Moment hierarchy for a compass-type model on a six-coordinated trigonal net, K = (−1, −1)

Spins 1/2 with Pauli matrices σ = (X, Y, Z) sit on an infinite six-coordinated trigonal net. Its 3D cell has six sites (A1 to A6), and A4(0,1,0) is A4 shifted by (0,1,0) cells. Each cell's 18 bonds form two symmetry classes:
class 1, K₁ = −1: x-bonds A1–A2, A3–A4(0,1,0), A5–A6; y-bonds A1–A6(0,1,0), A2–A3, A4–A5 (making hexagons)
class 2, K₂ = −1: z-bonds A1–A2(1,0,0), A1–A2(0,0,1), A1–A6, A1–A6(0,1,−1), A2–A3(1,0,0), A2–A3(0,−1,0), A3–A4, A3–A4(0,1,−1), A4–A5(−1,0,0), A4–A5(0,0,−1), A5–A6(−1,0,0), A5–A6(0,1,0) (making separate nets)
H = Σ K σᵞᵢσᵞⱼ counts each bond once. Here γ is the bond's own axis. Bound the ground-state energy per site, e.

Bounds and proved ranges are rounded outwards (lower ends down, upper ends up), and a tiny safety margin can shift even round values. Gaps and percentages come from the printed numbers.

Let k₁, k₂ be the means of ⟨σᵞσᵞ⟩ over each class. Then e = −k₁ − 2k₂. A symmetry that permutes the bonds' axes permutes X, Y and Z with them, by a rotation that includes time reversal if the permutation is odd. Squares give a first bound. Products are symmetrized, so that anticommuting strings cancel, and a string outside H is bounded by ±1.
Call A1 site 0 and A2, A6(0,1,0), A6, A2(1,0,0), A2(0,0,1), A6(0,1,−1) sites 1 to 6, with T₁ = X₀X₁+Y₀Y₂ and T₂ = Z₀Z₃+Z₀Z₄+Z₀Z₅+Z₀Z₆. For V = −4.2 + T₁ + T₂,
  0 ≤ V² = 17.64 − 8.4 T₁ − 8.4 T₂ + T₁² + 2T₁T₂ + T₂².
On average T₁ = 2k₁, T₂ = 4k₂, T₁² = 2, T₁T₂ = 0 and T₂² ≤ 16, so −16.8 k₁ − 33.6 k₂ ≥ −35.64.
Multiplying by 5/84 gives e ≥ −2.1215.

Any state bounds e from above. These repeat a unit along the given cell vectors, perhaps with commuting or disjoint gates on top, so that interval arithmetic can evaluate them on the infinite lattice.
optimized unit | repeated by | e ≤
six unentangled spins | (1,0,0) (0,1,0) (0,0,1) | −2 + 10⁻⁶
six spins with 18 commuting gates exp(−iθSᶻSᶻ), one a bond, in local axes | (1,0,0) (0,1,0) (0,0,1) | −2.0620
one 12-site cluster | (1,0,0) (0,1,1) (0,1,−1) | −2.0363
one 16-site and one 2-site cluster joined by four 4-site and one 2-site gate | (1,1,0) (1,−1,−1) (0,1,−1) | −2.0519

The matrix ⟨P†Q⟩ over any list of operators is positive semidefinite in every state. A ground state averaged over symmetries keeps its energy, so entries can be equated under translations and 12 point operations, and many vanish or coincide by spin symmetries and time reversal. Optimizing over the remaining entries, or moments, is a semidefinite program, whose dual certificate is verified in interval arithmetic. The list is centred on A1, with 1 included, and reach is the sum of an operator's sites' distances from the centre, in bonds. For example, with A1, A2, A6(0,1,0), A6 as sites 0 to 3, the matrix's real part includes
P \ Q | X₀ | X₁ | iY₀Z₃ | iZ₀Y₂
X₀ | 1 | k₁ | −k₂ | k₁
X₁ | k₁ | 1 | 0 | 0
iY₀Z₃ | −k₂ | 0 | 1 | 0
iZ₀Y₂ | k₁ | 0 | 0 | 1

rung | operators added (how many) | moments | e ≥ | relative gap to −2.0620 | uncertified k₁, k₂ | seconds
1 | X, Y, Z to reach 1 (21); H's own bond strings to reach 1 (6) | 14 | −2.1214 | 2.9% | 0.24, 0.94 | <0.1
2 | X, Y, Z to reach 2 (99); H's own bond strings to reach 3 (36) | 267 | −2.1214 | 2.9% | 0.24, 0.94 | <0.1
3 | other Pauli strings on bonds to reach 1 (48) | 315 | −2.0780 | 0.78% | 0.16, 0.96 | <0.1
4 | products of spins two steps apart to reach 2 (369) | 1296 | −2.0704 | 0.41% | 0.15, 0.96 | 0.8
5 | three-spin products to reach 2 (405) | 1296 | −2.0649 | 0.14% | 0.13, 0.97 | 0.9
6 | other Pauli strings on bonds to reach 3 (288); three-spin products to reach 4 (1323) | 4167 | −2.0631 | 0.053% | 0.13, 0.97 | 16
Three-spin products live on connected triples.

Starting from rung 5's −2.0649, each group of operators is either dropped or extended by one shell, and the extensions' gains were used to choose rung 6:
operators | e ≥ if dropped | next reach (how many) | moments | e ≥ if extended
X, Y, Z | −2.0649 | 3 (291) | 2407 | −2.0648
H's own bond strings | −2.0663 | not run | – | –
other Pauli strings on bonds | −2.0649 | 3 (288) | 2253 | −2.0639
products of spins two steps apart | −2.0673 | not run | – | –
three-spin products | −2.0704 | 3 (1215) | 2253 | −2.0631
Dropping three-spin products costs most, 0.0055 or 190% of that rung's gap. Of the extensions that were run, that of three-spin products gains most, 0.0018 or 62% of that rung's gap. Adding other Pauli strings on bonds gained 0.0434 at first, but none of that is lost by dropping them now.

Rung 6 raises the −2.1215 worked out above to −2.0631, with a separate certificate that isn't printed. So −2.0631 ≤ e ≤ −2.0620. Minimizing and maximizing a mean under rung 5 and e ≤ −2.0620 bounds it too.
symmetry-averaged mean | rung 6, uncertified | best trial state | proved range
k₁ | 0.127 | 0.123 | 0.104 to 0.162
k₂ | 0.968 | 0.969 | 0.949 to 0.979

At other values of K₂, rung 5 and a state with commuting gates, its repeating unit and angles chosen afresh for each row, give these bounds, beside the rung's uncertified means:
K₂ | e ≥ | e ≤ | relative gap | k₁ | k₂
−1.75 | −3.5363 | −3.5356 | 0.020% | 0.07 | 0.99
−1.5 | −3.0425 | −3.0415 | 0.033% | 0.09 | 0.99
−1.25 | −2.5514 | −2.5497 | 0.067% | 0.10 | 0.98
−0.75 | −1.5881 | −1.5821 | 0.38% | 0.18 | 0.94
−0.5 | −1.1376 | −1.1211 | 1.5% | 0.29 | 0.85
0 | −0.7072 | −0.6249 | 13% | 0.71 | 0.00